Weighted Anderson clusters for a spin-(1, ½) Heisenberg strip with two sites, one pentagon and one hexagon per cell

Each cell n ∈ ℤ has spins aₙ and bₙ of lengths 1 and ½ (ħ = 1), and

H = Σₙ [aₙ·aₙ₊₁ + aₙ·bₙ₊₁ + bₙ·aₙ₊₂].

Bound the ground-state energy per cell, e, by sharing each coupling among its copies in a finite cluster, equally and then optimally.

Gaps come from the printed, rounded bounds.

If the translates of K add up to H, then e is at least K's lowest level. All bounds are verified and rounded outwards. On the consecutive sites a₁, b₁, a₂, b₂, a₃ (written a₁…a₃), equal shares give

K = (1/2) (a₁·a₂ + a₂·a₃) + a₁·b₂ + b₁·a₃.

For total spin 0, with a₁ + b₁ and a₁ + b₁ + a₂ of lengths (½, ½), (3/2, ½), (½, 3/2) or (3/2, 3/2), the matrix is [[−14/9, −13√2/18, −13√2/18, −2√10/9], [−13√2/18, −7/9, 2/9, −5√5/18], [−13√2/18, 2/9, −7/9, −5√5/18], [−2√10/9, −5√5/18, −5√5/18, −17/9]]. The sectors of K begin at −3.382 for total spin 0 (4 multiplets), −2.824 for 1 (9), −1.707 for 2 (8), 0 for 3 (4) and 2 for 4 (1). The lowest is a root of 2λ³ + 8λ² + 3λ − 4. So e ≥ −3.382.

On a₁…b₃, equal shares give

K = (1/2) (a₁·a₂ + a₂·a₃ + a₁·b₂ + a₂·b₃) + b₁·a₃.

The sectors of K begin at −3.1093 for total spin ½ (13 multiplets), −2.559 for 3/2 (17), −1.530 for 5/2 (12), −0.018 for 7/2 (5) and 2 for 9/2 (1). So e ≥ −3.110.

The lowest multiplet has ⟨a₁·a₂⟩ = −1.31 and ⟨a₂·a₃⟩ = −1.25; ⟨a₁·b₂⟩ = −0.95 and ⟨a₂·b₃⟩ = −0.74. To first order, moving part of a positive coupling to a copy with a higher mean raises the level. Optimizing and rounding gives

K = 0.5 a₁·a₂ + 0.5 a₂·a₃ + 0.1 a₁·b₂ + 0.9 a₂·b₃ + b₁·a₃.

The sectors of K begin at −3.073 for total spin ½, −2.948 for 3/2, −1.869 for 5/2, −0.217 for 7/2 and 2 for 9/2. So e ≥ −3.073. This cluster's −3.071 in the table below uses the shares before rounding.

Matrix-product states of bond dimension χ give e ≤ −1.720 (χ = 2), −1.940 (χ = 4), −2.054 (χ = 8), −2.137 (χ = 16), −2.164 (χ = 32) and −2.172 (χ = 48). For 8 of the 13 clusters tried, picked by their results, the table has the lower bound with equal shares, that level's total spin, and the bound with optimized shares. A gap is the distance to −2.172 as a fraction of |e| ≈ 2.172.

cluster | spins | states | equal shares | total spin | gap | optimized | gap | time
a₁…a₃ | 5 | 108 | −3.382 | 0 | 56% | −3.382 | 56% | 0.01 s
a₁…b₃ | 6 | 216 | −3.110 | ½ | 43% | −3.071 | 41% | 0.03 s
a₁…a₄ | 7 | 648 | −2.678 | ½ | 23% | −2.523 | 16% | 0.04 s
a₁…b₄ | 8 | 1296 | −2.594 | 1 | 19% | −2.477 | 14% | 0.1 s
b₁…b₅ | 9 | 2592 | −2.517 | ½ | 16% | −2.444 | 13% | 0.1 s
a₁…a₅ | 9 | 3888 | −2.577 | 0 | 19% | −2.405 | 11% | 0.1 s
a₁…b₅ | 10 | 7776 | −2.539 | ½ | 17% | −2.400 | 10% | 0.4 s
b₁…b₆ | 11 | 15552 | −2.540 | 0 | 17% | −2.390 | 10% | 2 s

So −2.390 ≤ e ≤ −2.172. The lower bound comes from the row b₁…b₆, whose shares are listed below. On b₁…b₅ optimizing gains 0.073. With the rest kept equal, reweighting aₙ·aₙ₊₁ alone recovers 28% of the unrounded gain; aₙ·bₙ₊₁ alone, 6%; bₙ·aₙ₊₂ alone, 6% (separate gains need not add up).

On b₁…b₆, the rounded shares below, listed from left to right, prove e ≥ −2.390. At the optimum, some state of the lowest level gives all copies of a term one mean. The means are uncertified.

term | copies' means at equal shares | new shares | common mean at the optimum | trial state
aₙ·aₙ₊₁ | −1.36, −0.75, −0.75, −1.36 | 0.19, 0.31, 0.31, 0.19 | −1.049 | −0.954
aₙ·bₙ₊₁ | −0.86, −0.39, −0.87, −0.85 | 0.3, 0.46, 0.08, 0.16 | −0.670 | −0.609
bₙ·aₙ₊₂ | −0.85, −0.87, −0.39, −0.86 | 0.16, 0.08, 0.46, 0.3 | −0.670 | −0.609

Periodic rings have the uncertified energies per cell −1.7223 for 4 cells (above [−2.390, −2.172]), −2.2468 for 5 (inside) and −2.1589 for 6 (above).

With coupling J on bₙ·aₙ₊₂, the cluster a₁…b₃ has these rounded best shares. The upper bounds use χ ≤ 16.

J | equal-share bound | shares of aₙ·aₙ₊₁ | aₙ·bₙ₊₁ | e ≥ | e ≤
0.25 | −2.394 | 0.5, 0.5 | 0.1, 0.9 | −2.356 | −1.965
0.5 | −2.626 | 0.5, 0.5 | 0.1, 0.9 | −2.589 | −1.946
1.5 | −3.602 | 0.5, 0.5 | 0.1, 0.9 | −3.566 | −2.489
2 | −4.098 | 0.4, 0.6 | 0.1, 0.9 | −4.061 | −2.904